Rydberg blockade on a 10-site patch of the triangular lattice, at detuning Δ = 4

10 atoms sit on a triangular grid of spacing 1 (dots are empty):
   .   1   .
 .   2   3   .
   4   5   6
 7   8   9  10
A radius of 1.3 blockades 18 pairs: 1–2, 1–3, 2–3, 2–4, 2–5, 3–5, 3–6, 4–5, 4–7, 4–8, 5–6, 5–8, 5–9, 6–9, 6–10, 7–8, 8–9, 9–10. No such pair may be doubly excited. In units of half the Rabi frequency, H = −Σ σˣᵢ − Δk on the allowed configurations, where k counts excited atoms and Δ = 4. Bound the lowest energy E₀.

Bounds, including those on Hψ/ψ, ⟨k⟩ and the cliques' levels, are rounded outwards (lower ones down, upper ones up). Widths come from the printed bounds.

Keeping the blockade only inside the cliques {1,2,3}, {4,5,8}, {6,9,10}, {7} enlarges the space, which can only lower the energy. Each clique is then a superatom whose drive grows as √size, with lowest level −(4 + √(16 + 4×3))/2 > −4.646 and −(4 + √(16 + 4×1))/2 > −4.237, so E₀ ≥ −3×4.646 − 4.237 = −18.175.

Off-diagonal elements are ≤ 0, so E₀ ≥ min Hψ/ψ for any ψ > 0 (Barta). The N(k) configurations with k excitations leave at most F(k) atoms free to be excited. Take ψ = 1.8ᵏ. Then Hψ/ψ (last column) is lowest for an excited set that leaves the most free:
k | N | such a set | its free atoms | F | −k/1.8 − 4k − 1.8F ≥
0 | 1 | {} | {1…10} | 10 | −18
1 | 10 | {1} | {4…10} | 7 | −17.16
2 | 27 | {1,7} | {5,6,9,10} | 4 | −16.32
3 | 21 | {1,5,7} | {10} | 1 | −15.47
4 | 1 | {1,5,7,10} | {} | 0 | −18.23
So this ψ gives E₀ ≥ −18.23. From above, ψ = 20ᵏ weights the rows by N×400ᵏ, mostly k = 3 (4.99%) and k = 4 (95.00%). The unrounded weights give ⟨k⟩ ≥ 3.949, so E₀ ≤ −(4 + 2/20)⟨k⟩ ≤ −16.19.

Now let ψ be any function of k. Barta gives E₀ ≥ −17.11 if every ratio r(k) = ψ(k+1)/ψ(k) has F(k)r(k) ≤ 17.11 − 4k − k/r(k−1). Rounding each down:
  r(0) = 17.11/10 → 1.711
  r(1) = (17.11 − 4 − 1/1.711)/7 → 1.789
  r(2) = (17.11 − 8 − 2/1.789)/4 → 1.998
  r(3) = (17.11 − 12 − 3/1.998)/1 → 3.608
and finally 17.11 − 16 − 4/3.608 ≈ 0.0014 ≥ 0. This is a tridiagonal eigenproblem with squared off-diagonals (k+1)F(k) = 10, 14, 12, 4. Rayleigh's upper bound replaces F(k) by its mean (k+1)N(k+1)/N(k), giving 10, 2²×27/10 ≈ 10.8, 3²×21/27 ≈ 7.00, 4²×1/21 ≈ 0.762.

Or each excited atom brings its own factor:
atoms | neighbours | factor | true occupation ≈
1, 7, 10 | 1: {2,3} | 3.42 | 0.95
2, 3, 4, 6, 8, 9 | 2: {1,3,4,5} | 0.58 | 0.0002
5 | 5: {2,3,4,6,8,9} | 3.42 | 0.94
Of the 60 configurations, none is worse than the first of these three:
  {2,6,8} excited, none free: −12 − 3/0.58 ≥ −17.173
  {1,5,7,10} excited, none free: −16 − 4/3.42 ≥ −17.170
  none excited, all free: −4×3.42 − 6×0.58 ≥ −17.160
So E₀ ≥ −17.173, against −18.23 with one factor.

Barta's and Rayleigh's bounds, each optimized separately, with parameters counted after symmetry and widths relative to the 0.94834 that driving provably gains below −16:
  ψ(k), from the two tridiagonal eigenvalues (4 parameters): [−17.1089, −16.2327], 92%
  a factor per excited atom (3 parameters): [−17.1691, −16.9481], 23%
  × a function of k (6 parameters): [−16.9680, −16.9482], 2.1%
  × a factor per free atom (8 parameters): [−16.9499, −16.9483], 0.17%
  × pair factors at distance 2 in the blockade graph (11 parameters): [−16.94901, −16.94833], 0.072%
  eigenvector (all 60 configurations): [−16.94835, −16.94834]

Eigenvectors also give E₀ ≥ −16.0054 at Δ = 3.75 and −17.8973 at 4.25. By concavity in Δ, the ground state's ⟨k⟩ lies between 4(16.94834 − 16.0054) = 3.77176 and 4(17.8973 − 16.94834) = 3.79584. So a measurement finds the one maximum independent set with probability ≥ ⟨k⟩ − 3 ≥ 0.77176 (numerically 0.80).